The one-dimensional soft-Coulomb model of H₅²⁺

Three electrons on a continuous line repel by w(r) = 1/√(r² + 2.25), in atomic units. Fixed nuclei of charges 1, 1, 1, 1 and 1 at x = −5.25, −2.75, −0.75, 1.25 and 5.25 attract each with v(x) = −1/√((x + 5.25)² + 2.25) − 1/√((x + 2.75)² + 2.25) − 1/√((x + 0.75)² + 2.25) − 1/√((x − 1.25)² + 2.25) − 1/√((x − 5.25)² + 2.25). E is the lowest doublet. Nuclear repulsion is not included.

Bounds, including those on v, orbital energies and Onsager's cost, are rounded outwards (lower ones down, upper ones up). Gaps and the percentage recovered come from the printed numbers.

Cutting the line at ±13 with Neumann conditions can only lower E, and v ≥ −0.429 outside. With one, two or three electrons out there, their repulsion dropped and the rest bounded as below, the energy is at least −3.004 − 0.429 = −3.433, −1.715 − 2 × 0.429 = −2.573 or −3 × 0.429 = −1.287. So a lower bound for |x| < 13 holds on the whole line, up to −3.433.

At the nuclei, v(−5.25) = −2/3 − 1/√8.5 − 1/√22.5 − 1/√44.5 − 1/√112.5 = −1.465, v(−2.75) = −1/√8.5 − 2/3 − 1/√6.25 − 1/√18.25 − 1/√66.25 = −1.767, v(−0.75) = −1/√22.5 − 1/√6.25 − 2/3 − 1/√6.25 − 1/√38.25 = −1.839, v(1.25) = −1/√44.5 − 1/√18.25 − 1/√6.25 − 2/3 − 1/√18.25 = −1.685 and v(5.25) = −1/√112.5 − 1/√66.25 − 1/√38.25 − 1/√18.25 − 2/3 = −1.280. Inside the cuts, orbitals 1 to 4 have energies of at least −1.715, −1.485, −1.277, −1.122. Dropping w gives E ≥ −2 × 1.715 − 1.485 = −4.915.

Onsager: w is positive definite, so the three electrons with countercharges 0.4, 0.7, 0.6, 0.7 and 0.4 at −5.25, −2.75, −0.75, 1.25 and 5.25 have energy ≥ 0, self-terms included. In place of their repulsion, v becomes −0.6/√((x + 5.25)² + 2.25) − 0.3/√((x + 2.75)² + 2.25) − 0.4/√((x + 0.75)² + 2.25) − 0.3/√((x − 1.25)² + 2.25) − 0.6/√((x − 5.25)² + 2.25), at a cost of ½(3 + 0.4² + 0.7² + 0.6² + 0.7² + 0.4²)w(0) + 0.84w(2) + 0.28w(2.5) + 0.77w(4) + 0.24w(4.5) + 0.24w(6) + 0.28w(6.5) + 0.28w(8) + 0.16w(10.5) ≤ 2.347. The new levels inside the cuts give E ≥ −2 × 0.669 − 0.565 − 2.347 = −4.250, recovering 65% of w's effect (about 1.03).

A preliminary trial state gives E ≤ −3.88. Bazley's inequality w ≥ P[P(w + c)⁻¹P]⁻¹P − c holds for any projection P and shift c > 0. If P keeps the orbital products with energy under the cutoff −3.88 + 3c, all others stay at or above −3.88, and a finite matrix gives the bound. Projected singly, the pairs in the orbitals (1,1,2), even or odd under exchange, would trade means for harmonic means:
pair | number | ⟨w⟩ | 1/⟨1/(w + 0.05)⟩ − 0.05
(1,1) even | 1 | 0.474 | 0.427
(1,2) odd | 1.5 | 0.384 − 0.083 ≈ 0.301 | 0.272
(1,2) even | 0.5 | 0.384 + 0.083 ≈ 0.467 | 0.417
First order is about −4.915 + 0.474 + 1.5 × 0.301 + 0.5 × 0.467 ≈ −3.756. The cutoff −3.73 keeps 37 doublets and gives −3.888. The best trial state's main configurations in the first eight orbitals have these uncertified weights.
orbitals | energy | in that matrix's lowest state | in the best trial state
(1,1,2) | −2 × 1.715 − 1.485 = −4.915 | 0.6554 | 0.6420
(1,1,4) | −2 × 1.715 − 1.122 = −4.552 | 0.1552 | 0.1584
(1,2,3) | −1.715 − 1.485 − 1.277 = −4.477 | 0.1537 | 0.1572
(1,1,3) | −2 × 1.715 − 1.277 = −4.707 | 0.0139 | 0.0147
(1,3,4) | −1.715 − 1.277 − 1.122 = −4.114 | 0.0115 | 0.0132
(2,2,4) | −2 × 1.485 − 1.122 = −4.092 | 0.0039 | 0.0046
(2,3,3) | −1.485 − 2 × 1.277 = −4.039 | 0.0015 | 0.0017
all others | – | 0.0049 | 0.0082

Rayleigh–Ritz with walls at ±13 gives upper bounds, and gaps are relative to w's effect, 1.03.
c | cutoff | Neumann states | lower | upper | gap | time
0.05 | −3.73 | 37 | −3.8878 | −3.8821 | 0.55% | 70 ms
0.2 | −3.28 | 95 | −3.8858 | −3.8846 | 0.12% | 80 ms
0.5 | −2.38 | 332 | −3.88520 | −3.88497 | 0.022% | 0.17 s
1 | −0.88 | 1159 | −3.885059 | −3.885025 | 0.0033% | 1.4 s
At the fixed cutoff −2.38, c = 0.025 gives −3.88551, c = 0.25 gives −3.88529, c = 0.5 gives −3.88520 and c = 0.55 gives only the omitted states' −2.38 − 3 × 0.55 = −4.03. Altogether −3.885059 ≤ E ≤ −3.885025.

Moving the five nuclei gives:
spacings | nuclear repulsion | that plus E
1.5, 1, 1, 3 | 3.4601 | [−1.29906, −1.29896]
2, 1.5, 1.5, 3.5 | 2.8151 | [−1.46627, −1.46611]
2.5, 2, 2, 4 | 2.35071695 | [−1.534343, −1.534308]
3, 2.5, 2.5, 4.5 | 2.0079 | [−1.55354, −1.55339]
4, 3.5, 3.5, 5.5 | 1.5446 | [−1.53246, −1.53232]
So along this path the total has a local minimum between (2.5, 2, 2, 4) and (4, 3.5, 3.5, 5.5).